Delsarte–Yudin bounds for 98 particles on the sphere S⁷ with the logarithmic repulsion −ln r

N = 98 classical particles lie on the unit sphere in ℝ⁸, and r is the chord between two. The energy E sums −ln r over all 4753 pairs, and E₀ is its minimum.

Bounds are rounded outwards (lower ones down, upper ones up). Gaps come from the printed bounds.

With t = x·y = 1 − r²/2, a pair has f(t) = −½ ln(2 − 2t). The zonal polynomials of S⁷ are P₁ = t, P₂ = (8t² − 1)/7, P₃ = (10t³ − 3t)/7, P₄ = (40t⁴ − 20t² + 1)/21, P₅ = (56t⁵ − 40t³ + 5t)/21, P₆ = (896t⁶ − 840t⁴ + 180t² − 5)/231, … By the addition theorem, each structure factor S_k = 1 + (1/49) Σ_pairs P_k(t) is a sum of squares. For h = Σ c_k P_k,
E = 4802 c₀ − 49 h(1) + Σ_pairs (f − h) + 49 Σ_(k≥1) c_k S_k,
so E₀ ≥ 4802 c₀ − 49 h(1) if h ≤ f and c₁, c₂, … ≥ 0.

Where should h touch f? The uniform moments are ⟨t^j⟩ = 0, 1/8, 0, 3/80, 0, 1/64, … If S₁ to S_m vanished, a particle's 97 partners would have Σ t^j = 98⟨t^j⟩ − 1 = −1, 45/4, −1, 107/40, −1, 17/32, … up to j = m. Rule m, the Gauss or Radau quadrature for these sums, puts w partners at each root t of a polynomial. As f's derivatives are nonnegative, its Hermite interpolant there is an h ≤ f. Each has c_k ≥ 0, and proves E₀ ≥ 49 Σ w f. The last column is the rule's own 1 + Σ w P_(m+1)(t), which no real configuration can make negative. All entries are calculated from the unrounded t and w.
m | polynomial | t (w) | f(t) | lower bound | S_(m+1)
1 | 97t + 1 | −0.010 (97) | −0.3517 | −1672 | −13
2 | (t + 1)(384t − 41) | −1 (10.26), 0.107 (86.74) | −0.6931, −0.2901 | −1581.6 | −13
3 | 356t² + 28t − 41 | −0.381 (44.38), 0.302 (52.62) | −0.5080, −0.1666 | −1534.16 | −2.5
4 | (t + 1)(410t² − 26t − 41) | −1 (1.67), −0.286 (51.36), 0.350 (43.97) | −0.6931, −0.4724, −0.1316 | −1529.04 | −1.5
5 | 270t³ + 140t² − 53t − 14 | −0.694 (7.91), −0.199 (50.33), 0.375 (38.76) | −0.6100, −0.4375, −0.1118 | −1527.712 | 1.8
At m = 6, the rule has a root outside (−1, 1). Rule 5 has S₇ = 2.5, S₈ = 0.26, S₉ = 0.15, S₁₀ = 1.4, S₁₁ = 1.2, and nothing negative up to k = 20, so by duality those degrees add nothing.

For an explicit h of degree 5, round the nodes to −0.7, −0.7, −0.2, −0.2, 0.4, 0.4 (doubled where h is tangent). Calculated unrounded and shown to 7 decimals, f's divided differences are
order 0: −0.6118877, −0.6118877, −0.4377344, −0.4377344, −0.0911608, −0.0911608
order 1: 0.2941176, 0.3483067, 0.4166667, 0.5776227, 0.8333333
order 2: 0.1083781, 0.1367199, 0.26826, 0.4261845
order 3: 0.0566837, 0.1195818, 0.2632075
order 4: 0.0571801, 0.1305688
order 5: 0.066717
h = −0.6118877 + 0.2941176(t + 0.7) + 0.1083781(t + 0.7)² + 0.0566837(t + 0.7)²(t + 0.2) + 0.0571801(t + 0.7)²(t + 0.2)² + 0.066717(t + 0.7)²(t + 0.2)²(t − 0.4)
= −0.3467474 + 0.4984854t + 0.2491224t² + 0.1842932t³ + 0.1505839t⁴ + 0.066717t⁵
= −0.3099602 + 0.562113 P₁ + 0.2838626 P₂ + 0.1623637 P₃ + 0.0790565 P₄ + 0.0250189 P₅.
Here f − h = (t + 0.7)²(t + 0.2)²(t − 0.4)² f⁽⁶⁾(ξ)/720 ≥ 0, h(1) = 0.80245 and E₀ ≥ −1527.75.

The best of 435 numerical descents has, numerically, 49 kinds of site, with t from −1 to 0.536. Its verified energy gives −1527.712 ≤ E₀ ≤ −1526.965. Random positions average −1465.51, so the correlation energy (the amount that the upper bound saves) is 61.46. Relative to the correlation energy, the gap is 236% at degree 1, 89% at 2, 12% at 3, 3.4% at 4 and 1.2% at 5.

Of the remaining gap of 0.747, Σ (f − h) supplies 97.8% (all shares are uncertified, and from unrounded values). Here the trial's pairs are assigned to the relaxed optimum's nearest shell in t:
r | partners, relaxed | partners, trial | share of gap
1.118 | 38.8 | 40.41 | 47.1%
1.549 | 50.3 | 49.96 | 26.0%
1.841 | 7.91 | 6.63 | 24.7%
The S_k supply 2.2%. Forbidding P_k at degree 5 adds the last column to the relative gap. A 0 means zero within the solvers' tolerance.
k | c_k | relaxed S_k | trial S_k | share of gap | loss
1 | 0.561 | 0 | 0 | 0% | 1700%
2 | 0.282 | 0 | 2.8×10⁻⁵ | 0.1% | 234%
3 | 0.159 | 0 | 0 | 0% | 77%
4 | 0.0761 | 0 | 0.0043 | 2.1% | 10%
5 | 0.0237 | 0 | 0 | 0% | 2.2%

No slack term can exceed the gap, so a ground state has every r ≥ 0.22 (by interval bounds on the last f − h; the trial's least is 0.964) and S₁ ≤ 0.747/(49c₁) ≤ 0.028, or |Σx| ≤ 1.7.